Density-matrix bounds for FSiN as N–Si–F bends, (8e, 8o)

The model geometry is linear, with these bond lengths in Å: Si–N 1.56; Si–F 1.60. From there the angle N–Si–F is set to θ = 90°, 105°, 120°, 135°, 150°, 165° and 180°. At each point H is the Coulomb Hamiltonian of 8 electrons in the 8 natural orbitals of a ¹A′ CASSCF/cc-pVDZ solution, with 11 inner orbitals (9 a′, 2 a″) kept full. This finite model is defined by its integrals in double precision, and its lower bounds say nothing about the continuum.

Orbitals at 165° (Cs labels; main atomic weights; outer means beyond the valence shells):
1 (a′): σ(Si–F); F 2p 74%, Si 3s 10%
2 (a′): mixed; N 2p 68%, Si 3p 16%
3 (a″): π(Si–N); N 2p 66%, Si 3p 33%
4 (a′): mixed; N 2p 52%, Si 3s 21%
5 (a′): σ*(Si–N); N 2p 42%, Si 3s 27%
6 (a″): π*(Si–N); Si 3p 59%, N 2p 34%
7 (a′): mixed; Si 3p 38%, N 2p 29%
8 (a′): partly outer

E(θ) is H's lowest singlet eigenvalue, in millihartree (mEh) from −442.689 hartree. The correlation energy will mean its depth below the restricted Hartree–Fock solution of H that is reached from Φ, the closed-shell determinant of these orbitals with most weight in that state. How do the lower bounds hold up along this path, and do MP2 or coupled cluster fall below them?

Energy bounds are rounded outwards (lower ones down, upper ones up), and MP2, CCSD and CCSD(T) energies towards E. The bounds' gaps, and the percentages that follow, come from the printed numbers.

⟨H⟩ is linear in the one- and two-electron density matrices (the moments), so its minimum under conditions that every state obeys is a lower bound, here certified in interval arithmetic. The minimizing moments are called the optimum. With annihilators a, occupations n = a†a and their total N, ⟨B†B⟩ ≥ 0 for any linear combination B of monomials aa (D), a†a† (Q) or a†a (G). For aaa (T1) or a†aa (T2), the three-electron terms cancel in ⟨B†B + BB†⟩ ≥ 0. The moments are spin-invariant, and obey the sum rules ⟨X(N − 8)⟩ = ⟨XS_z⟩ = 0 for X = 1 or a†a.

Full CI gives the trial state Ψ (¹A′), which is numerically exact, so the gaps below are the lower bounds' own slack.
θ | natural occupations | weight of Φ | correlation energy | E ≤
90° | 1.99 1.97 1.89 1.75 0.26 0.10 0.02 0.01 | 0.81 | 118 | −97.925
105° | 1.99 1.97 1.90 1.77 0.24 0.09 0.02 0.01 | 0.82 | 139 | −129.817
120° | 1.99 1.97 1.91 1.79 0.21 0.09 0.03 0.01 | 0.84 | 153 | −150.273
135° | 1.99 1.96 1.91 1.82 0.19 0.09 0.04 0.01 | 0.85 | 162 | −162.067
150° | 1.99 1.95 1.91 1.85 0.15 0.09 0.05 0.01 | 0.86 | 167 | −167.869
165° | 1.99 1.93 1.91 1.88 0.12 0.09 0.07 0.01 | 0.87 | 169 | −170.165
180° | 1.99 1.91 1.91 1.90 0.10 0.09 0.09 0.01 | 0.87 | 170 | −170.719

Lower bounds, with each gap as a share of the correlation energy:
θ | DQ | DQG | DQG+T1 | DQG+T1+T2
90° | −786 (583%) | −116.80 (16%) | −105.94 (6.8%) | −98.982 (0.90%)
105° | −801 (483%) | −146.17 (12%) | −136.80 (5.0%) | −130.848 (0.74%)
120° | −843 (453%) | −165.12 (9.7%) | −156.76 (4.2%) | −151.410 (0.74%)
135° | −893 (451%) | −176.17 (8.7%) | −168.57 (4.0%) | −163.368 (0.80%)
150° | −939 (462%) | −181.61 (8.2%) | −174.70 (4.1%) | −169.353 (0.89%)
165° | −971 (474%) | −183.69 (8.0%) | −177.42 (4.3%) | −171.824 (0.98%)
180° | −983 (478%) | −184.15 (7.9%) | −178.18 (4.4%) | −172.470 (1.0%)
mean seconds | 0.1 | 0.2 | 0.5 | 4.2

Next is the DQG optimum, uncertified. An eigenvalue is the least value of a condition's mean square over B with coefficients of norm 1 (– if above −10⁻⁵).
θ | DQG gap | largest difference from Ψ's occupations | T1 eigenvalue | T2 eigenvalue | gap closed by T1
90° | 18.875 | 0.043 | −0.019 | −0.028 | 58%
105° | 16.353 | 0.033 | −0.019 | −0.027 | 57%
120° | 14.847 | 0.029 | −0.017 | −0.025 | 56%
135° | 14.103 | 0.029 | −0.016 | −0.023 | 54%
150° | 13.741 | 0.028 | −0.016 | −0.022 | 50%
165° | 13.525 | 0.023 | −0.016 | −0.021 | 46%
180° | 13.431 | 0.020 | −0.017 | −0.021 | 44%

At 90°, where the DQG gap is largest in mEh, Ψ has the leading weights |22220000⟩ 0.814, |22202000⟩ 0.089, |22111100⟩ 0.033 (digits are occupations of that point's natural orbitals, in order). The DQG optimum violates T1, for example on orbitals 4 [mixed], 5 [nonbonding] and 6 [π*(Si–N)]. Take B₁ = a₆↓a₅↑a₄↑ and B₂ = a₆↑a₅↑a₄↓ (braces are anticommutators).
rounded mean of | Ψ | DQG
{B₁†, B₁} = n₄↑n₅↑n₆↓ + (1−n₄↑)(1−n₅↑)(1−n₆↓) = 1 − n₄↑ − n₅↑ − n₆↓ + n₄↑n₅↑ + n₄↑n₆↓ + n₅↑n₆↓ | 0.012 | 0.013
{B₂†, B₂} = n₄↓n₅↑n₆↑ + (1−n₄↓)(1−n₅↑)(1−n₆↑) | 0.006 | −0.001
{B₁†, B₂} = [n₅↑ + (1−n₅↑)]a†₄↑a†₆↓a₆↑a₄↓ = a†₄↑a†₆↓a₆↑a₄↓ | 0.004 | 0.010
The last column's −0.001 for B₂ is already impossible, and the cross term makes it worse. For B = B₁ − B₂, ⟨B†B + BB†⟩ = 0.013 − 0.001 − 2×0.010 = −0.008, against 0.010 in Ψ. Alone, this 2×2 block gives E ≥ −116.65, closing 0.8% of the gap.

That optimum also violates T2, for example on orbitals 4 [mixed], 5 [nonbonding] and 6 [π*(Si–N)]. Take B₁ = a†₄↓a₅↑a₄↑ and B₂ = a†₆↓a₆↑a₅↑.
rounded mean of | Ψ | DQG
{B₁†, B₁} = n₄↑(1−n₄↓)n₅↑ + (1−n₄↑)n₄↓(1−n₅↑) = n₄↓ − n₄↑n₄↓ + n₄↑n₅↑ − n₄↓n₅↑ | 0.012 | 0.010
{B₂†, B₂} = n₅↑n₆↑(1−n₆↓) + (1−n₅↑)(1−n₆↑)n₆↓ | 0.009 | 0.002
{B₁†, B₂} = −[n₅↑ + (1−n₅↑)]a†₄↑a†₆↓a₆↑a₄↓ = −a†₄↑a†₆↓a₆↑a₄↓ | −0.004 | −0.010
In the last column the cross term's size exceeds the Cauchy–Schwarz limit √(0.010×0.002) = 0.004. For B = B₁ + B₂, ⟨B†B + BB†⟩ = 0.010 + 0.002 − 2×0.010 = −0.008, against 0.013 in Ψ. Alone, this 2×2 block gives E ≥ −116.65, closing 0.8% of the gap.

At 165°, Ψ has the leading weights |22220000⟩ 0.866, |22202000⟩ 0.035, |22111100⟩ 0.022. The DQG optimum violates T2, for example on orbitals 3 [π(Si–N)], 4 [mixed], 5 [σ*(Si–N)] and 6 [π*(Si–N)]. Take B₁ = a†₆↓a₆↑a₄↑ and B₂ = a†₅↓a₆↑a₃↑.
rounded mean of | Ψ | DQG
{B₁†, B₁} = n₄↑n₆↑(1−n₆↓) + (1−n₄↑)(1−n₆↑)n₆↓ = n₆↓ + n₄↑n₆↑ − n₄↑n₆↓ − n₆↑n₆↓ | 0.025 | 0.025
{B₂†, B₂} = n₃↑(1−n₅↓)n₆↑ + (1−n₃↑)n₅↓(1−n₆↑) | 0.005 | −0.001
{B₁†, B₂} = −[n₆↑ + (1−n₆↑)]a†₄↑a†₅↓a₆↓a₃↑ = −a†₄↑a†₅↓a₆↓a₃↑ | −0.006 | −0.010
The last column's −0.001 for B₂ is already impossible, and the cross term makes it worse. For B = B₁ + 2B₂, ⟨B†B + BB†⟩ = 0.025 − 4×0.001 − 4×0.010 = −0.019, against 0.021 in Ψ. Alone, this 2×2 block gives E ≥ −183.63, closing 0.4% of the gap.

That optimum also violates T1, for example on orbitals 3 [π(Si–N)], 4 [mixed], 5 [σ*(Si–N)] and 6 [π*(Si–N)]. Take B₁ = a₅↓a₅↑a₃↑ and B₂ = a₆↑a₅↑a₄↓.
rounded mean of | Ψ | DQG
{B₁†, B₁} = n₃↑n₅↑n₅↓ + (1−n₃↑)(1−n₅↑)(1−n₅↓) = 1 − n₃↑ − n₅↑ − n₅↓ + n₃↑n₅↑ + n₃↑n₅↓ + n₅↑n₅↓ | 0.0625 | 0.0733
{B₂†, B₂} = n₄↓n₅↑n₆↑ + (1−n₄↓)(1−n₅↑)(1−n₆↑) | 0.0084 | 0.0031
{B₁†, B₂} = [n₅↑ + (1−n₅↑)]a†₃↑a†₅↓a₆↑a₄↓ = a†₃↑a†₅↓a₆↑a₄↓ | 0.0168 | 0.0214
In the last column the cross term's size exceeds the Cauchy–Schwarz limit √(0.0733×0.0031) = 0.0151. For B = B₁ − 3B₂, ⟨B†B + BB†⟩ = 0.0733 + 9×0.0031 − 6×0.0214 = −0.0272, against 0.0373 in Ψ. Alone, this 2×2 block gives E ≥ −183.64, closing 0.4% of the gap.

At 180°, Ψ has the leading weights |22220000⟩ 0.869, |21211100⟩ 0.022, |22111010⟩ 0.022. The DQG optimum violates T1, for example on orbitals 2 [π(Si–N)], 4 [σ(Si–N)] and 6 [π*(Si–N)]. Take B₁ = a₆↑a₄↓a₄↑ and B₂ = a₆↑a₂↓a₂↑.
rounded mean of | Ψ | DQG
{B₁†, B₁} = n₄↑n₄↓n₆↑ + (1−n₄↑)(1−n₄↓)(1−n₆↑) = 1 − n₄↑ − n₄↓ − n₆↑ + n₄↑n₄↓ + n₄↑n₆↑ + n₄↓n₆↑ | 0.045 | 0.044
{B₂†, B₂} = n₂↑n₂↓n₆↑ + (1−n₂↑)(1−n₂↓)(1−n₆↑) | 0.004 | −0.001
{B₁†, B₂} = [n₆↑ + (1−n₆↑)]a†₄↑a†₄↓a₂↓a₂↑ = a†₄↑a†₄↓a₂↓a₂↑ | 0.011 | 0.018
The last column's −0.001 for B₂ is already impossible, and the cross term makes it worse. For B = B₁ − 2B₂, ⟨B†B + BB†⟩ = 0.044 − 4×0.001 − 4×0.018 = −0.032, against 0.017 in Ψ. Alone, this 2×2 block, the better of two tried, gives E ≥ −184.01, closing 1.0% of the gap.

MP2, CCSD (iterated from the CISD amplitudes) and CCSD(T) are floating-point values for the same H, on the restricted Hartree–Fock solution that Φ relaxes to. A ? means that the printed bounds do not decide. Unmarked values lie above E.
θ | HOMO–LUMO gap (hartree) | MP2 | CCSD | CCSD(T)
90° | 0.42 | −45.9 | −88.9 | −97.12
105° | 0.42 | −82.0 | −122.0 | −130.013 ?
120° | 0.44 | −115.9 | −144.6 | −149.91
135° | 0.45 | −142.4 | −157.7 | −160.50
150° | 0.48 | −159.7 | −164.0 | −165.3
165° | 0.51 | −168.61 | −166.1 | −167.2
180° | 0.53 | −171.17 ? | −166.5 | −167.6
None of the values shown falls below a lower bound.

One point's lower bound and another's upper bound enclose E(90°) − E(180°), which the trial energies put at 72.794.
conditions | at least | at most | width over that
DQG | −116.80 − (−170.719) = 53.919 | −97.925 − (−184.15) = 86.225 | 44%
DQG+T1 | −105.94 − (−170.719) = 64.779 | −97.925 − (−178.18) = 80.255 | 21%
DQG+T1+T2 | −98.982 − (−170.719) = 71.737 | −97.925 − (−172.470) = 74.545 | 3.9%
Even the last rung cannot show that 180° is lower than 165°.